Positive kernels for the spin-½ chain with Ising couplings 2/(r(r + 1)) and short-range XX bonds

Each site n ∈ ℤ has a spin Sₙ of length ½ (ħ = 1), and

H = Σₙ Σᵣ J(r) SᶻₙSᶻₙ₊ᵣ + Σₙ [0.5 (SˣₙSˣₙ₊₁ + SʸₙSʸₙ₊₁)],

with J(r) = 2/(r(r + 1)) for every r ≥ 1. Bound the ground-state energy per site, e, with no cut-off on the range.

Bounds are rounded outwards (lower ones down, upper ones up), and each term of a lower bound, such as the self-energy, is rounded down. Gaps and percentages come from the printed numbers.

For a block of ℓ adjacent spins with total spin T, let Q(ℓ) = (Tᶻ)² ≥ 0. Summed over positions, it holds each pair at distance r < ℓ with weight 2(ℓ − r), and each (Sᶻₙ)² with weight ℓ. Since J = 1, 1/3, 1/6, 1/10, 1/15, 1/21, … is convex, the numbers a(ℓ) = [J(ℓ − 1) − 2J(ℓ) + J(ℓ + 1)]/2 are positive: a(4) = 1/60, a(5) = 1/140, a(6) = 1/280, a(7) = 1/504, …. Per site, the sum of a(ℓ)Q(ℓ) over ℓ ≥ 4 is ½G(0) (Sᶻₙ)² + Σᵣ G(r) SᶻₙSᶻₙ₊ᵣ, where G equals J for r ≥ 3 and continues inwards along a straight line, G(2) = 7/30, G(1) = 3/10 and G(0) = 11/30. G is called a positive kernel because this operator is nonnegative. Odd blocks have half-integer spin and Q ≥ 1/4, so it is even at least (1/4)[a(5) + a(7) + …] ≥ 0.0026.

Taking that operator out of H leaves J − G = 7/10 at r = 1 and 1/10 at r = 2, the short-range terms, and the self-energy −(11/60) (Sᶻₙ)² = −11/240. Apart from that constant, this is the sum of the translates of

K = (7/20) (Sᶻ₁Sᶻ₂ + Sᶻ₂Sᶻ₃) + (1/10) Sᶻ₁Sᶻ₃ + (1/4) (Sˣ₁Sˣ₂ + Sʸ₁Sʸ₂ + Sˣ₂Sˣ₃ + Sʸ₂Sʸ₃),

and so at least K's lowest level per site. The sectors of K begin at −0.275 for total Sᶻ = ±½ (3 states) and 0.2 for ±3/2 (1). So e ≥ −0.275 − 0.0459 + 0.0026 = −0.3183.

A matrix-product state of bond dimension 24, with blocks of over 49 spins bounded piecewise by Cauchy–Schwarz, gives e ≤ −0.2823. It has ⟨Q(4)⟩ = 0.22, ⟨Q(5)⟩ = 0.28, ⟨Q(6)⟩ = 0.24, ⟨Q(7)⟩ = 0.29 and ⟨Q(12)⟩ = 0.27. Its Σ a(ℓ)[⟨Q(ℓ)⟩ − min Q(ℓ)] over 4 ≤ ℓ ≤ 49 is 0.0055, which is 15% of the gap from −0.2823 down to −0.3183.

Using only blocks with ℓ ≥ 6 gives G(0), …, G(4) ≈ 0.1619, 0.1429, 0.1238, 0.1048, 0.0857, so J − G ≈ 0.8571, 0.2095, 0.0619, 0.0143. Sharing each remaining term unevenly among its copies on five spins gives

K = 0.1 Sᶻ₁Sᶻ₂ + 0.32855 Sᶻ₂Sᶻ₃ + 0.32855 Sᶻ₃Sᶻ₄ + 0.1 Sᶻ₄Sᶻ₅ + 0.2095 Sᶻ₂Sᶻ₄ + 0.03095 Sᶻ₁Sᶻ₄ + 0.03095 Sᶻ₂Sᶻ₅ + 0.0143 Sᶻ₁Sᶻ₅ + 0.1 (Sˣ₁Sˣ₂ + Sʸ₁Sʸ₂) + 0.15 (Sˣ₂Sˣ₃ + Sʸ₂Sʸ₃) + 0.15 (Sˣ₃Sˣ₄ + Sʸ₃Sʸ₄) + 0.1 (Sˣ₄Sˣ₅ + Sʸ₄Sʸ₅).

The sectors of K begin at −0.27914 for total Sᶻ = ±½, −0.155 for ±3/2 and 0.2857 for ±5/2. So e ≥ −0.2792 − 0.0203 (self-energy) + 0.0009 (odd blocks) − 0.0001 (rounding of the couplings) = −0.2987.

Below, couplings that fit in a cluster are bounded by minimizing over density matrices with equal left and right marginals. The longer ones are each set to their least value, −0.25 J(r), or absorbed in a kernel that equals J at those distances. It is the straight line, or an optimized one that may hold any squares of weighted sums of 25 adjacent spins and reweight the odd blocks. A gap is the distance to −0.2823 as a fraction of |e| ≈ 0.2823.

spins | ΣJ beyond the cluster | bond by bond | gap | straight line | gap | optimized | gap | its time
3 | 0.67 | −0.474 | 68% | −0.3182 | 13% | −0.318 | 13% | 0.1 s
4 | 0.50 | −0.459 | 63% | −0.3182 | 13% | −0.318 | 13% | 0.1 s
5 | 0.40 | −0.395 | 40% | −0.298 | 5.6% | −0.298 | 5.6% | 0.1 s
6 | 0.33 | −0.389 | 38% | −0.298 | 5.6% | −0.298 | 5.6% | 0.2 s
7 | 0.29 | −0.361 | 28% | −0.2911 | 3.1% | −0.2909 | 3.0% | 0.4 s
8 | 0.25 | −0.358 | 27% | −0.2911 | 3.1% | −0.2909 | 3.0% | 3 s

Altogether −0.2909 ≤ e ≤ −0.2823. The lower bound comes from the table's optimized entry for seven spins, by a separate certificate that is not printed. On eight spins the optimized kernel leaves a gap of 0.0086, 8.8 times smaller than the 0.0757 from bounding far bonds one by one. The kernels there, and the uncertified means of SᶻₙSᶻₙ₊ᵣ, are:

r | J | straight-line G | optimized G | mean with the optimized G | in the trial state
0 | – | 0.072 | 0.078 | – | –
1 | 1.0 | 0.067 | 0.075 | −0.159 | −0.158
2 | 0.33 | 0.061 | 0.071 | 0.075 | 0.075
3 | 0.17 | 0.056 | 0.065 | −0.072 | −0.067
4 | 0.10 | 0.050 | 0.057 | 0.062 | 0.054
5 | 0.067 | 0.044 | 0.050 | −0.072 | −0.051
6 | 0.048 | 0.039 | 0.042 | 0.075 | 0.046
7 | 0.036 | 0.033 | 0.035 | −0.159 | −0.044